Temple's bound for H₅⁴⁺ as a piece of the face-centred cubic lattice

Nuclei 1–5, each of charge 1, are fixed at (0,1,1), (0,2,0), (1,0,1), (2,1,1) and (3,2,1), in units of 3/√2. An electron in ℝ³, at distances r₁, …, r₅ from them, has H = −½Δ − 1/r₁ − … − 1/r₅ in atomic units. We enclose its ground energy E from a trial function's mean ⟨H⟩ and variance σ².

Bounds are rounded outwards (lower ones down, upper ones up), and gaps come from the printed numbers. Each basis's ⟨H⟩ and Eckart's numerator are rounded up, and ρ and Eckart's denominator down.

The point group is C₁, and no two sites are equivalent. The distances, which the sums use unrounded, are
site | to 1 | to 2 | to 3 | to 4 | to 5 | others' charge/distance, summed | ⟨H⟩ in its 1s orbital
1 | 0 | 3 | 3 | 4.24 | 6.71 | 1.05 | −1.54
2 | 3 | 0 | 5.20 | 5.20 | 6.71 | 0.867 | −1.36
3 | 3 | 5.20 | 0 | 3 | 6 | 1.03 | −1.52
4 | 4.24 | 5.20 | 3 | 0 | 3 | 1.09 | −1.59
5 | 6.71 | 6.71 | 6 | 3 | 0 | 0.798 | −1.29

If ρ is at most the next level, then ⟨(H−E)(H−ρ)⟩ ≥ 0, so E ≥ ⟨H⟩ − σ²/(ρ − ⟨H⟩) once ⟨H⟩ < ρ. Birman–Schwinger with N Sturmian shells on each of the 5 sites and a bounded tail certifies these floors under the first three levels:
N | lowest | second | third | time
2 | −2.75 | −2.74 | −2.73 | 30 ms
4 | −1.85 | −1.77 | −1.72 | 60 ms
6 | −1.73 | −1.61 | −1.51 | 0.2 s
8 | −1.71 | −1.57 | −1.46 | 1.7 s
9 | −1.701 | −1.562 | −1.448 | 3.4 s
So take ρ = −1.57.

As a first trial function u, add up
2e^(−0.1r₁²) + 7e^(−0.8r₁²);
2e^(−0.8r₂²);
e^(−0.1r₃²) + 8e^(−0.8r₃²);
3e^(−0.1r₄²) + 10e^(−0.8r₄²);
−e^(−0.1r₅²) + 2e^(−0.8r₅²).
With T = −½Δ and V = T − H, normalized u has ⟨T⟩ = 0.3492, ⟨V⟩ = 1.9572, ‖Tu‖² = 0.505, 2⟨Tu,Vu⟩ = 2.116 and ⟨V²⟩ = 4.536. So ⟨H⟩ is in [−1.6080, −1.6079] and σ² = ‖Hu‖² − ⟨H⟩² ≈ 0.505 − 2.116 + 4.536 − 2.586, from unrounded integrals, is at most 0.339, which gives E ≥ −1.6080 − 0.339/0.0379 ≥ −10.6.

Now give each site Gaussians with exponents 0.02×2.5ʲ, j = 0–31 for s, 1–10 for p, 1–6 for d and 2–4 for f; the interval integrals take 10 s. Temple uses the Ritz vector, and Lehmann's bound is Temple's maximized over the basis, which grows in j or in angular momentum, whichever gives the smaller σ². The split is the percentage of σ² within 0.12 of a site, from 0.12 to 1.2, and beyond 1.2 (uncertified).
basis | size | ⟨H⟩ | σ² ≤ | split | Temple | Lehmann | its gap/(−E)
s, j≤3 | 20 | −1.614 | 0.277 | 33/53/14 | −7.91 | −7.70 | 360%
s, j≤6 | 35 | −1.664 | 0.213 | 77/15/8 | −3.93 | −3.64 | 117%
s, j≤10 | 55 | −1.666 | 0.0614 | 63/11/26 | −2.31 | −2.27 | 36%
s, j≤15 | 80 | −1.666 | 0.0264 | 16/24/60 | −1.95 | −1.92 | 15%
sp, j≤15 | 230 | −1.6887 | 0.00653 | 58/8/34 | −1.744 | −1.742 | 3.2%
sp, j≤20 | 255 | −1.6887 | 0.00321 | 14/17/69 | −1.716 | −1.713 | 1.4%
spd, j≤20 | 405 | −1.69005 | 0.000571 | 68/6/26 | −1.6949 | −1.6946 | 0.27%
spd, j≤25 | 430 | −1.69005 | 0.000228 | 18/16/66 | −1.6920 | −1.6918 | 0.10%
spdf, j≤25 | 535 | −1.690106 | 6.24×10⁻⁵ | 65/11/24 | −1.69063 | −1.69058 | 0.028%
spdf, j≤31 | 565 | −1.690106 | 2.60×10⁻⁵ | 15/27/58 | −1.69033 | −1.69028 | 0.010%
In the last row Temple's bound is 2.60×10⁻⁵/0.120 ≈ 0.00022 under ⟨H⟩, and beats the Sturmian floor −1.701.

Raising the top exponent from 4.9 to 191 divides σ² by 3.5 and lifts Temple's bound by 1.6, while the unrounded ⟨H⟩ moves by 0.002. A missing cusp costs variance in proportion to (charge × ψ)² at the site. The best ψ has |ψ| = 0.28 at {1}, |ψ| = 0.080 at {2}, |ψ| = 0.30 at {3}, |ψ| = 0.33 at {4} and |ψ| = 0.051 at {5}, which, counting every site, predicts shares of 27%, 2%, 32%, 38% and 1% (rounded to total 100%); within 0.12 of the sites, the row s, j≤6 has 24%, 2%, 31%, 42% and 1%.

Leaving out some of the 565 functions moves the two unrounded bounds as follows:
left out | ⟨H⟩ rises by | Lehmann falls by
j>10 | 7.1×10⁻⁶ | 0.27
exponents up to 0.05 | 7.7×10⁻⁷ | 1.1×10⁻⁵
p | 0.0020 | 0.039
d | 0.00093 | 0.015
f | 5.0×10⁻⁵ | 0.0012
those on {1} | 0.014 | 0.019
those on {2} | 0.0014 | 0.0044
those on {3} | 0.018 | 0.14
those on {4} | 0.020 | 0.024
those on {5} | 0.00055 | 0.0027

The second level's floor from N = 4, −1.77, is under E itself and can't serve as ρ. With ρ = −1.61 from N = 6, Temple's last gap would be 0.00032 in place of 0.00022. Lehmann's method with two levels under ρ = −1.45 gives E ≥ −1.69020. Its floor for the second level, with the second Ritz value, puts that level in [−1.54656, −1.54638], which is [0.14354, 0.14382] above E. By Eckart's inequality, at most (⟨H⟩ − E)/(ρ − E) ≤ 9.4×10⁻⁵/0.120 ≤ 0.00079 of the last Ritz vector's squared norm lies outside the true state. Altogether −1.6902 ≤ E ≤ −1.690106.